A moment bootstrap for the periodic Anderson model on the honeycomb lattice at n = 3/2

Spin-½ electrons move on an infinite two-dimensional lattice with sites A and B in each cell. Each site i also has a second orbital, labelled i′. Each cell's bonds, with the far end's cell offset in brackets, are A–B, B–A(1,0), B–A(0,1). Each site has three bonds.

  H = −Σ_bonds t T_ij + Σ_sites [U₂ d_i′ + ε′ n_i′ − v T_ii′],

with T_ij = Σ_σ (c†_iσ c_jσ + h.c.), n_i = n_i↑ + n_i↓ and d_i = n_i↑ n_i↓. Here t = 1, U₂ = 4, ε′ = −1 and v = 0.5. There are n = 3/2 electrons per site, or 3 per cell, and e is the ground-state energy per site. Which families of operators raise the lower bound on e most?

Bounds on e are rounded outwards (lower ones down, upper ones up). Gaps and percentages come from the rounded bounds.

For any operators O_a, the matrix ⟨O_a† O_b⟩ is positive semidefinite. The expectation values (moments) of a ground state averaged over the symmetries of H obey this. So the least energy of all symmetric moments that do, and that have the given density, is a lower bound, which a sum of squares certifies. Sites are named by position, so B10 is site B of cell (1,0). The equations of motion
  [c↑(A11), H] = −[c↑(B01) + c↑(B10) + c↑(B11)] − 0.5 c↑(A11′),
  [c↑(A00′), H] = −0.5 c↑(A00) − c↑(A00′) + 4 n↓(A00′) c↑(A00′)
suggest which O to try.

Positive density matrices on single bonds, kept throughout, give e ≥ −3.6288. At that optimum the amplitudes g = ⟨c†_i↑ c_j↑⟩ around the unprimed orbital of a site, with j = i′ included, have Σg² = 3 × 0.4764² + 0.1229² ≈ 0.696, above Pauli's limit ⟨n↑⟩(1 − ⟨n↑⟩) = 0.484 × 0.516 ≈ 0.250. Operators are taken from windows: those of radius 0 and 1, counted in bonds, around the sites A00 B00 hold 2 and 6 sites. Taking as O every c_i and c†_i in the largest window gives −2.5649. That optimum has Σg² = 3 × 0.2236² + 0.2284² ≈ 0.202. The orbital is empty, spin up, spin down or doubly occupied with probabilities 0.366, 0.2675, 0.2675 and 0.099, for which Cauchy–Schwarz allows 0.2675(√0.366 + √0.099)² ≈ 0.226. Adding all on-site c†cc gives −2.4995.

Upper bounds come from trial states. Uncorrelated sites, filled at random so as to minimize just the on-site terms, have energy about −1.3442. A Hartree–Fock state (local spins up to 0.34 per orbital, a net spin of 0.30 per site) gives e ≤ −2.3618. Separate strips holding 13/15 of the bonds, in matrix-product states of bond dimension 50, give e ≤ −2.2201. A gap is the distance from a lower bound to −2.3618, relative to the energy −1.3442 + 2.3618 = 1.0176 gained over the uncorrelated sites.

Each round now tries every remaining family and keeps the best. One-site operators fill the window of radius 1, and the others that of radius 0, which has 1 bond. Here a pair i, j is a bond; ñ_i = n_i − 1; b_iσ = (2n_i,−σ − 1)c_iσ; S is the spin. Adjoints and all spin components are included, and an index may be primed. A ground state also has ⟨[H, O]⟩ = 0, which is tried for number-conserving O of low degree whose equation needs no new moments. Each entry is the rise of the rounded lower bound, in percent of the distance 0.1377 from −2.4995 to the upper bound, and 0 stands for anything under 0.05.
family | new moments at first | round 1 | round 2 | round 3
{n_i, n_i², S_i S_i′, c†_i c_i′, S_i, c†_i c_j} | 144 | 0 | 0 | 0
{c_i c_i, c_i c_j} | 37 | 0 | 0 | 0
ñ_i c_j | 78 | 0.4 | 0.1 | 0.1
S_i c_j | 94 | 0.5 | 0.6 | 0.4
c†_i c_j c_j | 78 | 0.1 | 0.1 | 0.1
S_i S_j | 0 | 0 | 0 | 0
ñ_i ñ_j | 0 | 0 | 0 | 0
{c†_i b_j, b†_i b_j} | 0 | 0 | 0 | 0
S_i b_j | 94 | 0.1 | 0.6 | kept
ñ_i b_j | 78 | 0.1 | 0 | 0.1
⟨[H, O]⟩ = 0 | 0 | 1.1 | kept | kept
Once ⟨[H, O]⟩ = 0 is in, the gain from S_i b_j grows from 0.1% to 0.6%.

In the ladder each row adds to those above it. The last columns are some uncertified means at one optimum. Sums and limits use their unrounded values.
added | moments | largest matrix | seconds for this solve alone | lower bound | gap | d_i′ | n_i′ | T_ii′ | T_ij | Σg² | its Cauchy–Schwarz limit
bonds only | 512 | 36 | 0.4 | −3.6288 | 125% | 0.002 | 0.532 | 0.491 | 1.905 | 0.696 | 0.250
c_i | 521 | 36 | 0.8 | −2.5649 | 20% | 0.00003 | 0.767 | 0.914 | 0.894 | 0.202 | 0.226
on-site c†cc | 686 | 60 | 1 | −2.4995 | 14% | 0.003 | 0.709 | 0.728 | 0.960 | 0.206 | 0.239
⟨[H, O]⟩ = 0 | 686 | 60 | 1 | −2.4980 | 13% | 0.003 | 0.715 | 0.729 | 0.955 | 0.204 | 0.238
S_i b_j | 780 | 68 | 1 | −2.4972 | 13% | 0.003 | 0.719 | 0.724 | 0.953 | 0.203 | 0.238
S_i c_j | 866 | 76 | 2 | −2.4966 | 13% | 0.003 | 0.718 | 0.719 | 0.955 | 0.203 | 0.238
all the others at once | 1403 | 100 | 4 | −2.4964 | 13% | 0.003 | 0.717 | 0.718 | 0.956 | 0.203 | 0.238
A spin with three neighbours has Σ_j S_i·S_j ≥ −1.25. In the row 'bonds only', the unprimed orbital of a site holds a spin with probability 0.500, which allows −0.625, yet the sum is −1.020. The later rows respect this to 0.01 on that orbital.

From the bound −2.4966 after round 3, leaving out c_i costs 0.7181; on-site c†cc costs 0.0493; ⟨[H, O]⟩ = 0 costs 0.0012; S_i b_j costs 0.0006; S_i c_j costs 0.0006.

The gap 0.1346 of the best bound splits among the terms of H by the difference of their uncertified means:
term | coefficient per site | mean in the bound | in the best trial state | part of the gap
d_i′ | 4 | 0.00337 | 0.00661 | 0.0130
n_i′ | −1 | 0.71732 | 0.69616 | 0.0212
T_ii′ | −0.5 | 0.71808 | 0.69810 | 0.0100
T_ij | −1.5 | 0.95565 | 0.89539 | 0.0904

Result: −2.4964 ≤ e ≤ −2.3618, a gap of 13%.